7 repelling beads joined by 10 springs

Classical beads a to g move in a plane. Each of the springs ab, af, ag, bc, bf, bg, cd, de, ef, eg has the energy r²/2, and each of the 21 pairs of beads adds −ln r, r being their distance. Springs can cross. Enclose the lowest energy E₀.

Bounds are rounded outwards (lower ones down, upper ones up), the best c down, and energies in other dimensions up. Unless stated otherwise, gaps come from the printed bounds, and shares of the gap are rounded so that they add up.

For any w > 0, −ln r ≥ m(w) − wr²/2 with m = (1 + ln w)/2, and equality at w = 1/r². Giving each pair a weight w leaves Σ m(w) plus a quadratic form in the positions, with the matrix Ω = L − L(w), where L is the springs' graph Laplacian and L(w) that of the weights. So Ω ⪰ 0 proves E₀ ≥ Σ m(w).

Equal weights. The degrees are 3, 4, 2, 2, 3, 3, 3, and det(λ − L) = λ(λ − 3)(λ⁵ − 17λ⁴ + 109λ³ − 325λ² + 443λ − 217). Its lowest nonzero root, 1.1301, must cover the eigenvalue 7w of L(w), so w = 0.1614 (rounded down) and E₀ ≥ −8.66.

Paths. There are 10, 10, 1 pairs at graph distances D = 1, 2, 3. Try w = c/D². By Cauchy–Schwarz a pair's r² is at most D times the sum of r² along a shortest path, so it loads each spring there by c/D, shared equally among such paths. The loads, divided by c, are
bc: 1 + 4/2 + (1/3)/3 = 3.1111
de: 1 + 3/2 + (2/3)/3 = 2.7222
ef eg: 1 + (7/3)/2 + (1/3)/3 = 2.2778
cd: 1 + 2/2 + (1/3)/3 = 2.1111
bf bg: 1 + (11/6)/2 = 1.9167
ab: 1 + 1/2 + (1/3)/3 = 1.6111
af ag: 1 + (5/6)/2 + (1/3)/3 = 1.5278
Loads up to 1 keep Ω ⪰ 0, so c ≈ 0.3214. The unrounded c gives m ≈ −0.0675, −0.7606, −1.1661 and E₀ ≥ −9.45. Testing Ω directly allows c = 0.4589, for −5.71.

Free weights. E is convex in the Gram matrix of the beads, so its minimum in 6 dimensions is easy to find, and its unrounded distances give the best w, here rounded down.
pairs | D | r | w | m | r in 2D
ab | 1 | 1.274 | 0.615 | 0.25693 | 1.24
af ag | 1 | 1.198 | 0.697 | 0.31952 | 1.11–1.25
bc | 1 | 1.931 | 0.268 | −0.15838 | 1.95
bf bg | 1 | 1.261 | 0.629 | 0.26819 | 0.87–1.62
cd | 1 | 1.363 | 0.537 | 0.18912 | 1.42
de | 1 | 1.710 | 0.341 | −0.03794 | 1.73
ef eg | 1 | 1.552 | 0.415 | 0.06026 | 1.29–1.67
ac | 2 | 3.195 | 0.0979 | −0.66190 | 3.18
ae | 2 | 2.345 | 0.181 | −0.35463 | 2.48
bd | 2 | 2.604 | 0.147 | −0.45866 | 2.70
be | 2 | 1.770 | 0.319 | −0.07128 | 2.00
ce | 2 | 2.162 | 0.213 | −0.27323 | 2.28
cf cg | 2 | 2.738 | 0.133 | −0.50870 | 2.24–3.16
df dg | 2 | 2.926 | 0.116 | −0.57708 | 2.48–3.23
fg | 2 | 1.408 | 0.504 | 0.15741 | 0.93
ad | 3 | 3.674 | 0.074 | −0.80185 | 3.70
Ω has the diagonal 0.638, 1.393, 0.618, 0.669, 1.116, 0.506, 0.506, and exact elimination finds only the positive pivots 0.638, 1.16, 0.213, 0.009, 0.01, 0.001. So E₀ ≥ −3.10. Weights of 14 digits (<0.01 s) give −3.07, and with the best of 150 descents in 2D,
−3.07 ≤ E₀ ≤ −2.57.

Relative to the spring energy, which the virial theorem fixes at 10.5, the gap is 58% with equal weights, 66% with paths, 30% with the best c and 4.8% with free weights. The relaxed optimum spans 3 dimensions (numerically), with Σx² = 10.6, 2.51, 0.992 along its principal axes. The trial has Σx² = 10.9, 3.32. Of the gap, from unrounded values, 2.5% is the quadratic form Ω, and the tangents lose 97.5%, led by the rows of bf (37.2%), fg (27.2%) and cf (11.8%). The best energies found in 1D (−0.47) and in 3D (−3.06) obey the same bound.